A Lovász matrix for seven Pauli strings on four qubits

Each site has a spin ½ with Pauli matrices X, Y, Z, and a string is a product of these. Enclose the lowest eigenvalue E₀ of
  (a) H = −Z₄ − Z₁Z₂ + Z₁X₃ + Y₁Z₄ + Y₃Z₄ + Z₁Y₂X₄ − X₂Y₃Z₄
  (b) H = −Z₄ + 2Z₁Z₂ − Z₁X₃ − Y₁Z₄ − Y₃Z₄ − 2Z₁Y₂X₄ − X₂Y₃Z₄

Bounds are rounded outwards (lower ones down, upper ones up). Percentages come from the rounded numbers as printed.

(a) These terms anticommute:
  Z₄ with Z₁Y₂X₄
  Z₁Z₂ with Y₁Z₄, Z₁Y₂X₄, X₂Y₃Z₄
  Z₁X₃ with Y₁Z₄, Y₃Z₄, X₂Y₃Z₄
  Y₃Z₄ with Z₁Y₂X₄
On any set of mutually anticommuting strings P, Σ⟨P⟩² ≤ 1, because the operator Σ⟨P⟩P has the mean Σ⟨P⟩² and squares to that same number. These inequalities can be added with weights. The weighted sets
  3 × {Z₄, Z₁Y₂X₄}
  1 × {Z₁Z₂, Y₁Z₄}
  2 × {Z₁X₃, Y₁Z₄}
  2 × {Z₁X₃, Y₃Z₄}
  1 × {Y₃Z₄, Z₁Y₂X₄}
  3 × {Z₁Z₂, X₂Y₃Z₄}
add up to 3⟨Z₄⟩² + 4⟨Z₁Z₂⟩² + 4⟨Z₁X₃⟩² + 3⟨Y₁Z₄⟩² + 3⟨Y₃Z₄⟩² + 4⟨Z₁Y₂X₄⟩² + 3⟨X₂Y₃Z₄⟩² ≤ 12. By Cauchy–Schwarz, with each squared coupling divided by its coefficient in that sum,
  ⟨H⟩² ≤ 12·(1/3 + 1/4 + 1/4 + 1/3 + 1/3 + 1/4 + 1/3) = 25,
so E₀ ≥ −5.

The strings Z₁X₃, Y₃Z₄, Z₁Y₂X₄, Z₁Z₂, Y₁Z₄ form an odd cycle in which only neighbours anticommute, so such sets need not be optimal. Write H = Σ hₖPₖ, in the order of H's terms. For a real symmetric N ⪰ 0, the operator Σ NₖₗPₖPₗ is a sum of squares, and the entries of anticommuting pairs drop out of it. With Nₖₗ = −5hₖhₗ for commuting pairs, take N =
  [16, −5, 5, 5, 5, −7, −5]
  [−5, 9, 5, −4, 5, 1, 4]
  [5, 5, 9, 1, 5, −5, −1]
  [5, −4, 1, 15, −5, −5, 5]
  [5, 5, 5, −5, 15, 2, 5]
  [−7, 1, −5, −5, 2, 7, 5]
  [−5, 4, −1, 5, 5, 5, 16]
It is positive semidefinite, since
  xᵀNx = (1/7)(−7x₁ + x₂ − 5x₃ − 5x₄ + 2x₅ + 7x₆ + 5x₇)² + (1/9)(9x₁ − 4x₂ + 7x₅)² + (1/266)(40x₂ + 38x₃ − 18x₄ + 45x₅ + 18x₇)² + (1/31122)(182x₂ − 99x₄ + 181x₅ + 99x₇)² + (1/10556)(9x₄ + 58x₅ − 9x₇)² + (3/48836)(391x₄ + 421x₇)² + (209/421)x₄².
All cross terms cancel in 5H² + Σ NₖₗPₖPₗ = 5·7 + 87. So H² ≤ 122/5 and E₀ ≥ −4.9397.

For an upper bound, start from the state with Y₁ = X₂ = Y₃ = −1, Z₄ = 1. With c = cos θ and s = sin θ, U = exp(iθG/2) has U†PU = cP + i·sPG if P anticommutes with G. Apply U in turn for
  G = Z₁Y₂Y₄, c₁ = 15/17, s₁ = 8/17
  G = X₁Z₂Z₄, c₂ = 12/13, s₂ = 5/13
  G = X₁X₃Z₄, c₃ = 24/25, s₃ = −7/25
Only products of the fixed strings have nonzero means in the starting state, so ⟨Z₄⟩ = c₁ = 15/17, ⟨Z₁Z₂⟩ = s₂c₃ = 24/65, ⟨Z₁X₃⟩ = c₂s₃ = −84/325, ⟨Y₁Z₄⟩ = −c₂c₃ = −288/325, ⟨Y₃Z₄⟩ = −c₁c₃ = −72/85, ⟨Z₁Y₂X₄⟩ = −s₁c₂ = −96/221, ⟨X₂Y₃Z₄⟩ = c₂c₃ = 288/325. This gives ⟨H⟩ = −15/17 − 24/65 − 84/325 − 288/325 − 72/85 − 96/221 − 288/325 = −5043/1105 ≤ −4.5638.

Hence −4.9397 ≤ E₀ ≤ −4.5638, a gap of 8.2% of the trial energy's depth below the spectrum's mean (at 0). Numerically (uncertified) E₀ ≈ −4.6659, so the lower bound has 73% of the slack.

(b) The weighted sets
  1 × {Z₁Z₂, Z₁Y₂X₄}
  2 × {Z₄, Z₁Y₂X₄}
  1 × {Z₁Z₂, Y₁Z₄}
  1 × {Z₁X₃, Y₁Z₄}
  1 × {Z₁X₃, Y₃Z₄}
  1 × {Y₃Z₄, Z₁Y₂X₄}
  2 × {Z₁Z₂, X₂Y₃Z₄}
add up to 2⟨Z₄⟩² + 4⟨Z₁Z₂⟩² + 2⟨Z₁X₃⟩² + 2⟨Y₁Z₄⟩² + 2⟨Y₃Z₄⟩² + 4⟨Z₁Y₂X₄⟩² + 2⟨X₂Y₃Z₄⟩² ≤ 9. By Cauchy–Schwarz,
  ⟨H⟩² ≤ 9·(1/2 + 4/4 + 1/2 + 1/2 + 1/2 + 4/4 + 1/2) = 81/2,
so E₀ ≥ −9√2/2 ≥ −6.3640.

With Nₖₗ = −5hₖhₗ for commuting pairs, take N =
  [18, 10, −5, −5, −5, 10, −5]
  [10, 22, 10, −6, 10, 4, −5]
  [−5, 10, 14, 2, 8, −10, 3]
  [−5, −6, 2, 17, −5, −10, −5]
  [−5, 10, 8, −5, 16, 4, −5]
  [10, 4, −10, −10, 4, 20, −10]
  [−5, −5, 3, −5, −5, −10, 17]
It is positive semidefinite, since
  xᵀNx = (1/5)(5x₁ + 2x₂ − 5x₃ − 5x₄ + 2x₅ + 10x₆ − 5x₇)² + (1/13)(13x₁ + 8x₂ − 7x₅)² + (1/9)(12x₂ + 9x₃ − 3x₄ + 10x₅ − 2x₇)² + (1/99)(33x₄ + x₅ − 32x₇)² + (1/1320)(−11x₂ − 15x₅ + 40x₇)² + (7/48360)(11x₂ + 31x₅)² + (26/155)x₂².
All cross terms cancel in 5H² + Σ NₖₗPₖPₗ = 5·13 + 124. So H² ≤ 189/5 and E₀ ≥ −6.1482.

For an upper bound, take these blocks side by side (unnormalized, with Z = 1 on ↑):
  3|↑↑↑⟩ − 2i|↑↑↓⟩ + 7|↑↓↑⟩ + 2i|↑↓↓⟩ + 4i|↓↑↑⟩ − |↓↑↓⟩ + 2i|↓↓↑⟩ + |↓↓↓⟩ on sites 1, 2 and 4, with ⟨Z₁⟩ = 1/2, ⟨Z₄⟩ = ⟨X₂Z₄⟩ = 17/22, ⟨Y₁Z₄⟩ = 15/22, ⟨Z₁Z₂⟩ = −13/22, ⟨Z₁Y₂X₄⟩ = 13/22
  3|↑⟩ + (1 + 3i)|↓⟩ on site 3, with ⟨X₃⟩ = 6/19, ⟨Y₃⟩ = 18/19
A term's mean is the product of its parts' means in the blocks. This gives ⟨H⟩ = −17/22 + 2·(−13/22) − (1/2)·(6/19) − 15/22 − (18/19)·(17/22) − 2·(13/22) − (17/22)·(18/19) = −1137/209 ≤ −5.4401.

Hence −6.1482 ≤ E₀ ≤ −5.4401, a gap of 13% of the trial energy's depth below the spectrum's mean (at 0). Numerically E₀ ≈ −5.7444, so the lower bound has 57% of the slack.